Temple and Schur bounds for Ni₅ as a triangular bipyramid

All 5 sites are Ni²⁺ (s = 1). H = Σ J Sᵢ·Sⱼ over 9 bonds (model values, cm⁻¹):
J = 14 on 2–4
J = 12 on 1–4, 2–5, 3–4
J = 8 on 1–5, 3–5
J = 4 on 1–2, 1–3, 2–3
Bound E(S), the lowest energy of total spin S, and find the ground state's spin.

Bounds are rounded outwards (lower ones down, upper ones up), and the squared elements w and the terms of Schur's sum are rounded up. Errors and differences come from the printed numbers.

With S(…) summing spins, H is H₀ = 4 S₁·S₃ + 4 S(1,3)·S₂ + 12 S(1,2,3)·S(4,5) plus V = −4 S₁·S₅ + 2 S₂·S₄ − 4 S₃·S₅. If S(1,3), S(1,2,3) and S(4,5) have spins a, b and c, H₀ has Kambe's levels ε = −4 b(b+1) − 6 c(c+1) + 6 S(S+1) − 12. Piece by piece,
  −4 S₁·S₅ ≥ −4×1×1 = −4
  2 S₂·S₄ ≥ −2×1×(1 + 1) = −4
  −4 S₃·S₅ ≥ −4×1×1 = −4
So V ≥ −4 − 4 − 4 = −12.

By Weyl, a sector's nth level is at least its nth ε − 12; ρ is this bound for n = 2. Its first Kambe state has ⟨H⟩ = η ≥ E, where each bond of V adds J × projection factors × the dot product of the groups it joins. V's squared elements w to other states follow from 6j symbols, and only nonzero ones are listed. Temple gives E ≥ η − Σw/(ρ − η) if η < ρ. The Schur complement gives E ≥ L if L < ρ and Σ w/(ε − 12 − L) ≤ η − L.

S = 1, 15 multiplets: (a, b, c) = (2, 3, 2) at ε = −84, (1, 2, 2) at −60, (2, 2, 2) at −60, (0, 1, 2) at −44, …
  η = −84 − 4×(1/3)×(1/2)×(−8) + 2×(1/3)×(1/2)×(−8) − 4×(1/3)×(1/2)×(−8) = −76, and ρ = −72.
  To (2, 2, 2) at −60: w = (−4 − 2×2 − 4)²×7/180 = 5.6
  To (2, 2, 1) at −36: w = (−4 + 2×2 − 4)²×7/60 < 1.867
  Temple: E ≥ −76 − 7.467/4 ≥ −77.867.
  Schur: L = −77.152 works, as 5.6/5.152 + 1.867/29.152 ≤ 1.087 + 0.0641 = 1.1511 ≤ 1.152.

S = 0, 6 multiplets: (a, b, c) = (1, 2, 2) at ε = −72, (2, 2, 2) at −72, (0, 1, 1) at −32, (1, 1, 1) at −32, …
  η = −72 − 4×(1/4)×(1/2)×(−6) + 2×(1/2)×(1/2)×(−6) − 4×(1/4)×(1/2)×(−6) = −69. The lowest ε is degenerate, so Weyl's E ≥ −84 stands.

S = 2, 15 multiplets: (a, b, c) = (2, 3, 2) at ε = −60, (1, 2, 2) at −36, (2, 2, 2) at −36, (2, 3, 1) at −36, …
  η = −60 − 4×(1/3)×(1/2)×(−6) + 2×(1/3)×(1/2)×(−6) − 4×(1/3)×(1/2)×(−6) = −54, and ρ = −48.
  To (2, 2, 2) at −36: w = (−4 − 2×2 − 4)²×1/10 = 14.4
  To (2, 3, 1) at −36: w = (−4 − 2 − 4)²×2/9 < 22.23
  To (2, 2, 1) at −12: w = (−4 + 2×2 − 4)²×7/90 < 1.245
  Temple: E ≥ −54 − 37.875/6 ≥ −60.313.
  Schur: L = −57.782 works, as 14.4/9.782 + 22.23/9.782 + 1.245/33.782 ≤ 1.4721 + 2.2726 + 0.0369 = 3.7816 ≤ 3.782.

Diagonalization certifies −76.30352 ≤ E(1) ≤ −76.30351. Errors from that upper end, relative to η − E ≈ −76 + 76.30351 = 0.30351, with Schur and Ritz keeping the lowest Kambe states exactly:
  Weyl: ≥ −96 (6490%)
  Temple: ≥ −77.867 (515%)
  1 state: ≥ −77.152 (280%), ≤ −76 (100%)
  3 states: ≥ −76.344 (13%), ≤ −76.235 (23%)
  6 states: ≥ −76.341 (12%), ≤ −76.238 (22%)
  11 states: ≥ −76.30356 (0.016%), ≤ −76.30336 (0.049%)
Second-order perturbation theory, −76 − 5.6/24 − 1.867/48 ≈ −76.272, is too high by 10% of η − E.

For other spins Weyl gives E(3) ≥ −36 from (2, 3, 2), E(4) ≥ 12 from (2, 3, 2), E(5) ≥ 72 from (2, 3, 2). That leaves S = 0 and 1 open. With every sector diagonalized, E(1) ≤ −76.30351 and any other spin has E ≥ −69.044, so 1 is lowest, by at least 7.25951 cm⁻¹.